Choosing moments to bound the energy of a six-site cluster with 10 bonds in the Hubbard model

The six sites have one orbital each, and the 10 bonds are 1–2–3–4–5–6, 1–4, 2–5, 2–6, 3–6 and 4–6. The Hamiltonian is H = −t Σ hᵢⱼ + U Σ nᵢ↑nᵢ↓, where hᵢⱼ = Σσ (c†ᵢσ cⱼσ + h.c.) hops along a bond. Here t = 1 and U = 8, so energies are in units of t.

E₀ is the lowest energy of this finite lattice model with three electrons. Which of 11 families of constraints raise a lower bound on it most?

Bounds are rounded outwards (lower ones down, upper ones up), and in the table of candidates, shares between 1.5% and 2% are rounded down. Unless stated otherwise, gaps and percentages come from the printed numbers.

The one-electron levels are −3.461, −0.349, 0 (twice), 1.339 and 2.471, so three free electrons leave an open shell, with one in the orbital at −0.349, at a total of −7.27. With the interaction, the best determinant found gives E₀ ≤ −5.30328, and a numerical eigenvector of spin 1/2 over 90 determinants gives E₀ ≤ −6.13906. Their difference, 0.83578, serves as the correlation energy.

A ground state chosen with total Sᶻ = ½ makes the matrix ⟨A†B⟩ positive semidefinite for A, B in any list of operators, and has ⟨A†(Σnᵢ − 3)⟩ = ⟨A†(Sᶻ − ½)⟩ = 0, so the least ⟨H⟩ under these conditions is a lower bound. The first list has 1, cᵢσ, nᵢ, nᵢ↑nᵢ↓, cᵢ↑cᵢ↓, the spins Sᵢ and their adjoints. Operators that lead to an impossible sector are set to annihilate the state. Averaging over the four permutations of the sites that preserve H leaves 110 unknown moments, and the bound is −7.27107, which up to rounding is no better than dropping the interaction. No state has the optimal moments found. They make site 6 empty, single and double with probabilities p₀ = 0.394, p₁ = 0.606 and p₂ = 0.000, for which Cauchy–Schwarz limits √(⟨h₂₆⟩² + ⟨h₃₆⟩² + ⟨h₄₆⟩² + ⟨h₅₆⟩²) to √(8p₁)(√p₀ + √p₂) = 1.38, yet they have √(0.743² + 0.922² + 0.743² + 0.922²) = 1.67.

At site 3 the equations of motion are
  [c₃↑, H] = −c₂↑ − c₄↑ − c₆↑ + 8n₃↓c₃↑,
  [n₃↓c₃↑, H] = 8n₃↓c₃↑ − (n₃↓c₂↑ − S⁻₃c₂↓ + c†₂↓c₃↑c₃↓) − (n₃↓c₄↑ − S⁻₃c₄↓ + c†₄↓c₃↑c₃↓) − (n₃↓c₆↑ − S⁻₃c₆↓ + c†₆↓c₃↑c₃↓).
They suggest some of these 11 candidates, each taken together with adjoints, spin-rotated images and i ↔ j:
- Hubbard operators: nᵢ↓cᵢ↑ on the 6 sites
- spin-flip hops: c†ᵢ↑cⱼ↓ on the 10 bonds
- singlet pairs: cᵢ↑cⱼ↓ − cᵢ↓cⱼ↑ on the 10 bonds
- spin-dressed electrons: Sᶻᵢcⱼ↑ + S⁻ᵢcⱼ↓ on the 10 bonds
- pair-dressed holes: c†ⱼ↓cᵢ↑cᵢ↓ on the 10 bonds
- exchange operators: Sᵢ·Sⱼ on the 10 bonds
- spin twists: Sᵢ×Sⱼ on the 10 bonds
- distant spin dressings: Sᶻᵢcₖ↑ + S⁻ᵢcₖ↓ on the 5 pairs i, k two bonds apart
- distant pair dressings: c†ₖ↓cᵢ↑cᵢ↓ on the 5 pairs i, k two bonds apart
- two-site density matrices: ρ ⪰ 0 on the 10 bonds
- three-site density matrices: ρ ⪰ 0 on the 17 connected triples

Each round tries every candidate left. The table gives the share of the remaining gap that it closes, and the best is kept. A row ends when its family is kept. We stop after four rounds. Figures for sets whose bounds aren't printed use unrounded values.

candidate | round 1 | round 2 | round 3 | round 4
Hubbard operators | 81% | 90%
spin-flip hops | 7% | 22% | 19% | 45%
singlet pairs | 1% | 1.8% | 0.5% | 0.3%
spin-dressed electrons | 0% | 16% | 63%
pair-dressed holes | 59% | 84% | 34% | 51%
exchange operators | 0% | 4% | 2% | 3%
spin twists | 0% | 0.2% | 0.2% | 0.5%
distant spin dressings | 0% | 11% | 54% | 70%
distant pair dressings | 21% | 58% | 15% | 29%
two-site density matrices | 33% | 0% | 0% | 0%
three-site density matrices | 81%

round | added | moments | largest block | seconds for the kept set | E₀ ≥ | gap/correlation energy
1 | three-site density matrices | 1129 | 11 | 2.7 | −6.34906 | 25%
2 | Hubbard operators | 1129 | 11 | 3.6 | −6.15911 | 2.4%
3 | spin-dressed electrons | 1183 | 16 | 3.5 | −6.14657 | 0.90%
4 | distant spin dressings | 1294 | 22 | 3.8 | −6.14129 | 0.27%

The spin-dressed electrons work together with the three-site density matrices: they raise the bound by under 0.001 in round 1, but by 0.034 in round 2. Once the Hubbard operators are in, the gain from pair-dressed holes falls from 0.177 to 0.007. Leaving one family out of the final set multiplies its gap by 7.8 (three-site density matrices), 65 (Hubbard operators), 4.2 (spin-dressed electrons) and 3.4 (distant spin dressings).

Here are some uncertified moments of the optima found, beside the symmetry-averaged trial state's.

moment | round 1 | round 2 | round 4 | trial state
⟨n₁⟩ | 0.780 | 0.845 | 0.854 | 0.856
⟨n₂⟩ | 0.442 | 0.416 | 0.409 | 0.409
⟨n₃⟩ | 0.413 | 0.405 | 0.408 | 0.407
⟨n₆⟩ | 0.510 | 0.514 | 0.513 | 0.513
⟨n₁↑n₁↓⟩ | 0.005 | 0.007 | 0.007 | 0.007
⟨n₂↑n₂↓⟩ | 0.006 | 0.010 | 0.010 | 0.010
⟨n₃↑n₃↓⟩ | 0.005 | 0.008 | 0.009 | 0.009
⟨n₆↑n₆↓⟩ | 0.016 | 0.020 | 0.020 | 0.020
⟨h₁₂⟩ | 0.540 | 0.511 | 0.505 | 0.504
⟨h₂₃⟩ | 0.662 | 0.651 | 0.649 | 0.649
⟨h₂₆⟩ | 0.673 | 0.687 | 0.694 | 0.695
⟨h₃₆⟩ | 0.808 | 0.829 | 0.833 | 0.834
⟨S₁·S₂⟩ | −0.038 | −0.032 | −0.034 | −0.034
⟨S₂·S₃⟩ | −0.041 | −0.045 | −0.047 | −0.047
⟨S₂·S₆⟩ | −0.054 | −0.062 | −0.064 | −0.064
⟨S₃·S₆⟩ | −0.093 | −0.094 | −0.095 | −0.096

The mean occupations per one-electron orbital, each rounded on its own, are:

level | round 1 | round 2 | round 4 | trial state
−3.461 | 1.864 | 1.852 | 1.855 | 1.856
−0.349 | 0.900 | 0.973 | 0.985 | 0.986
0.000 | 0.091 | 0.058 | 0.047 | 0.045
1.339 | 0.050 | 0.047 | 0.050 | 0.050
2.471 | 0.004 | 0.011 | 0.016 | 0.017

With the multipliers checked in interval arithmetic, the families kept give −6.14129 ≤ E₀ ≤ −6.13906. For other values of U, here is the bracket with the first list and Hubbard operators, and the share of it that one more family closes.

U | −8 | −2 | 1 | 2 | 4 | 16
E₀ ≤ | −12.151 | −7.987 | −7.014 | −6.807 | −6.501 | −5.811
E₀ ≥ | −13.104 | −8.107 | −7.029 | −6.853 | −6.616 | −6.119
spin-flip hops | 0% | 0% | 0% | 0% | 0% | 0%
singlet pairs | 0% | 0% | 0% | 0% | 0% | 0%
spin-dressed electrons | 10% | 19% | 50% | 54% | 58% | 62%
pair-dressed holes | 22% | 36% | 41% | 39% | 35% | 22%
exchange operators | 0% | 0% | 0% | 0% | 0% | 0%
spin twists | 0% | 0% | 0% | 0% | 0% | 0%
distant spin dressings | 12% | 37% | 54% | 57% | 61% | 54%
distant pair dressings | 29% | 41% | 42% | 40% | 37% | 20%
two-site density matrices | 16% | 19% | 20% | 24% | 30% | 29%
three-site density matrices | 63% | 79% | 92% | 92% | 92% | 88%